Onsager's bound for Ds⁷⁺

In atomic units and in the continuum, 103 electrons around a fixed charge 110 have H = Σ (pᵢ²/2 − 110/rᵢ) + Σ 1/rᵢⱼ, with 5253 pairs. Bound the lowest energy E.

Final and intermediate bounds are rounded outwards (lower ones down, upper ones up), with their coefficients rounded in the safe direction. Gaps and percentages come from the printed numbers.

1. Bare shells. The repulsion is positive and can be dropped. The levels −6050/n², with 2n² places each, fill as 2, 8, 18, 32, 43, so E ≥ −6050·(2 + 8/4 + 18/9 + 32/16 + 43/25) ≥ −58810.

2. Screened shells. Let v = δ/(e^(δr) − 1). Lowering the centrifugal 1/r² to v² + δv makes −110v solvable (Eckart), with levels −(110/n − nδ/2)²/2 for all ℓ < n. Once n²δ ≥ 220 a level counts as 0, which is higher. Their filled sum is at least
S = −(110 − δ/2)² − 4(55 − δ)² − 9(110/3 − 3δ/2)² − 16(55/2 − 2δ)² − (43/2)(22 − 5δ/2)² = −58806 + 5665δ − 1783δ²/8.
A cloud with potential Q(1/r − v) turns p²/2 − 110/r into Q/110 of the screened operator plus 1 − Q/110 of the bare one, and each is filled separately.

3. Onsager's inequality. The kernel (1 − e^(−μr))/r < 1/r is positive definite, and completing its square about a potential u(r)/r with u(0) = 0 gives Σ 1/rᵢⱼ ≥ Σ u(rᵢ)/rᵢ − ½∫(u′² + u″²/μ²)dr − 103μ/2. For u = Q(1 − rv) the integral term is Q²(δ + δ³/(5μ²))(15 − π²)/36, and (15 − π²)/36 < 1/7. The best μ/δ is near (4Q²/3605)^(1/3). Here and below, the rows show the best Q from a scan of integers, and a few others.
Q = 51, μ = 1.4δ: E ≥ (51/110)S − (59/110)·58810 − (2601/7 + 2601/(35·1.4²) + 103·1.4/2)δ ≥ −58810 + 2144δ − 103.4δ², at least −47710 for δ = 10.
Q = 77, μ = 1.9δ: E ≥ (7/10)S − (3/10)·58810 − (5929/7 + 5929/(35·1.9²) + 103·1.9/2)δ ≥ −58810 + 2973δ − 156.1δ², at least −44660 for δ = 9.5.
Q = 103, μ = 2.3δ: E ≥ (103/110)S − (7/110)·58810 − (10609/7 + 10609/(35·2.3²) + 103·2.3/2)δ ≥ −58810 + 3613δ − 208.7δ², at least −43180 for δ = 8.7.
Q = 110, μ = 2.4δ: E ≥ S − (12100/7 + 12100/(35·2.4²) + 103·2.4/2)δ ≥ −58810 + 3752δ − 222.9δ², at least −43030 for δ = 8.4.

4. A trial state. For this bound, take the filling 1s² 2p⁶ 2s² 3d¹⁰ 3s² 3p⁶ 4f¹⁴ 4s² 4p⁶ 4d¹⁰ 5g¹⁸ 5s² 5p⁶ 5d¹⁰ 5f⁷, which needn't be the atom's own. Average over determinants and drop exchange. By Newton's theorem each pair repels by at most ⟨1/r⟩ of its later member, so each subshell sees a point charge Z* and can be hydrogenic. Within a nodeless one there is a further factor 1 − C(4n, 2n)/16ⁿ, at most 5/8 for 1s, 0.73 for 2p, 0.78 for 3d, 0.81 for 4f and 0.83 for 5g. Some combination of hydrogenic 4f and 5f is orthogonal to the 4f already chosen, and serves as 5f with energy at most −Z*²/50; likewise for 2s, 3s, 3p, 4s, 4p, 4d, 5s, 5p and 5d.
1s²: Z* = 110 − 5/16 = 109.6875, energy −2·109.6875²/2 ≤ −12031
2p⁶: Z* = 110 − 2 − 2.5·0.73 = 106.175, energy −6·106.175²/8 ≤ −8454
2s²: Z* = 110 − 8 − 0.5 = 101.5, energy −2·101.5²/8 ≤ −2575
3d¹⁰: Z* = 110 − 10 − 4.5·0.78 = 96.49, energy −10·96.49²/18 ≤ −5172
3s²: Z* = 110 − 20 − 0.5 = 89.5, energy −2·89.5²/18 ≤ −890
3p⁶: Z* = 110 − 22 − 2.5 = 85.5, energy −6·85.5²/18 ≤ −2436
4f¹⁴: Z* = 110 − 28 − 6.5·0.81 = 76.735, energy −14·76.735²/32 ≤ −2576
4s²: Z* = 110 − 42 − 0.5 = 67.5, energy −2·67.5²/32 ≤ −284
4p⁶: Z* = 110 − 44 − 2.5 = 63.5, energy −6·63.5²/32 ≤ −756
4d¹⁰: Z* = 110 − 50 − 4.5 = 55.5, energy −10·55.5²/32 ≤ −962
5g¹⁸: Z* = 110 − 60 − 8.5·0.83 = 42.945, energy −18·42.945²/50 ≤ −663
5s²: Z* = 110 − 78 − 0.5 = 31.5, energy −2·31.5²/50 ≤ −39
5p⁶: Z* = 110 − 80 − 2.5 = 27.5, energy −6·27.5²/50 ≤ −90
5d¹⁰: Z* = 110 − 86 − 4.5 = 19.5, energy −10·19.5²/50 ≤ −76
5f⁷: Z* = 110 − 96 − 3 = 11, energy −7·11²/50 ≤ −16
The sum gives E ≤ −37020.

Result: −43030 ≤ E ≤ −37020. Relative to the trial state's total binding, 37020, the gaps are 58.9% (no repulsion) and 16.2% (Onsager). Screening with Q = 110 closes 72.4% of the first gap.

Uncertified slack: at Q = 110 and δ = 8.4 the true one-particle levels are 1s² −5597, 2s² −1086, 2p⁶ −1080, 3s² −290, 3p⁶ −284, 3d¹⁰ −273, 4s² −57, 4p⁶ −53, 4d¹⁰ −43, 4f¹⁴ −27, 5s² −0.50, with 41 left near zero. They sum to about −26101, against S ≈ −26946, so step 2 loses 845. A numerical mean field with exchange gives −39212, which is 2192 below the trial bound. That leaves 2973 of the gap 6010 to Onsager's step and that estimate's own error.

Second case. Onsager's bound for Ts¹⁴⁺. 103 electrons around a fixed charge 117 have H = Σ (pᵢ²/2 − 117/rᵢ) + Σ 1/rᵢⱼ, with 5253 pairs.

1. Bare shells. The levels −13689/(2n²), with 2n² places each, fill as 2, 8, 18, 32, 43, so E ≥ −(13689/2)·(2 + 8/4 + 18/9 + 32/16 + 43/25) ≥ −66530.

2. Screened shells. Their filled sum is at least
S = −(117 − δ/2)² − 4(117/2 − δ)² − 9(39 − 3δ/2)² − 16(117/4 − 2δ)² − (43/2)(23.4 − 5δ/2)² = −66528.54 + 12051δ/2 − 1783δ²/8.

3. One kernel for everything. The kernel w = 1/r − v has a positive Fourier transform (Mathieu's inequality), and w(0) = δ/2. So the w-energy of 103 unit charges and a central −Q, self-energies included, isn't negative: Σ 1/rᵢⱼ ≥ QΣ w(rᵢ) − (103 + Q²)δ/4.
Q = 51: E ≥ (17/39)S − (22/39)·66530 − (103/4 + 2601/4)δ ≥ −66530 + 1950δ − 97.16δ², at least −56750 for δ = 10.
Q = 70: E ≥ (70/117)S − (47/117)·66530 − (103/4 + 4900/4)δ ≥ −66530 + 2354δ − 133.4δ², at least −56150 for δ = 8.8.
Q = 103: E ≥ (103/117)S − (14/117)·66530 − (103/4 + 10609/4)δ ≥ −66530 + 2626δ − 196.3δ², at least −57750 for δ = 6.7.

4. Onsager's inequality. The kernel (1 − e^(−μr))/r < 1/r is positive definite, and completing its square about a potential u(r)/r with u(0) = 0 gives Σ 1/rᵢⱼ ≥ Σ u(rᵢ)/rᵢ − ½∫(u′² + u″²/μ²)dr − 103μ/2. The best μ/δ is near (4Q²/3605)^(1/3).
Q = 51, μ = 1.4δ: E ≥ (17/39)S − (22/39)·66530 − (2601/7 + 2601/(35·1.4²) + 103·1.4/2)δ ≥ −66530 + 2144δ − 97.16δ², at least −54710 for δ = 11.
Q = 77, μ = 1.9δ: E ≥ (77/117)S − (40/117)·66530 − (5929/7 + 5929/(35·1.9²) + 103·1.9/2)δ ≥ −66530 + 2973δ − 146.7δ², at least −51470 for δ = 10.
Q = 103, μ = 2.3δ: E ≥ (103/117)S − (14/117)·66530 − (10609/7 + 10609/(35·2.3²) + 103·2.3/2)δ ≥ −66530 + 3613δ − 196.3δ², at least −49910 for δ = 9.2.
Q = 117, μ = 2.5δ: E ≥ S − (13689/7 + 13689/(35·2.5²) + 103·2.5/2)δ ≥ −66530 + 3878δ − 222.9δ², at least −49670 for δ = 8.7.

5. A trial state.
1s²: Z* = 117 − 5/16 = 116.6875, energy −2·116.6875²/2 ≤ −13615
2p⁶: Z* = 117 − 2 − 2.5·0.73 = 113.175, energy −6·113.175²/8 ≤ −9606
2s²: Z* = 117 − 8 − 0.5 = 108.5, energy −2·108.5²/8 ≤ −2943
3d¹⁰: Z* = 117 − 10 − 4.5·0.78 = 103.49, energy −10·103.49²/18 ≤ −5950
3s²: Z* = 117 − 20 − 0.5 = 96.5, energy −2·96.5²/18 ≤ −1034
3p⁶: Z* = 117 − 22 − 2.5 = 92.5, energy −6·92.5²/18 ≤ −2852
4f¹⁴: Z* = 117 − 28 − 6.5·0.81 = 83.735, energy −14·83.735²/32 ≤ −3067
4s²: Z* = 117 − 42 − 0.5 = 74.5, energy −2·74.5²/32 ≤ −346
4p⁶: Z* = 117 − 44 − 2.5 = 70.5, energy −6·70.5²/32 ≤ −931
4d¹⁰: Z* = 117 − 50 − 4.5 = 62.5, energy −10·62.5²/32 ≤ −1220
5g¹⁸: Z* = 117 − 60 − 8.5·0.83 = 49.945, energy −18·49.945²/50 ≤ −898
5s²: Z* = 117 − 78 − 0.5 = 38.5, energy −2·38.5²/50 ≤ −59
5p⁶: Z* = 117 − 80 − 2.5 = 34.5, energy −6·34.5²/50 ≤ −142
5d¹⁰: Z* = 117 − 86 − 4.5 = 26.5, energy −10·26.5²/50 ≤ −140
5f⁷: Z* = 117 − 96 − 3 = 18, energy −7·18²/50 ≤ −45
The sum is −42848, and rounding up, E ≤ −42840.

Result: −49670 ≤ E ≤ −42840. Relative to the trial state's total binding, 42840, the gaps are 55.3% (no repulsion), 31.1% (Onsager, one kernel) and 15.9% (Onsager). Screening with Q = 117 closes 71.2% of the first gap.

Uncertified slack: at Q = 117 and δ = 8.7 the true one-particle levels are 1s² −6345, 2s² −1240, 2p⁶ −1234, 3s² −337, 3p⁶ −331, 3d¹⁰ −318, 4s² −70, 4p⁶ −65, 4d¹⁰ −54, 4f¹⁴ −37, 5s² −1.4, with 41 left near zero. They sum to about −30005, against S ≈ −30976, so step 2 loses 971. A numerical mean field with exchange gives −45343, which is 2503 below the trial bound. That leaves 3356 of the gap 6830 to Onsager's step and that estimate's own error.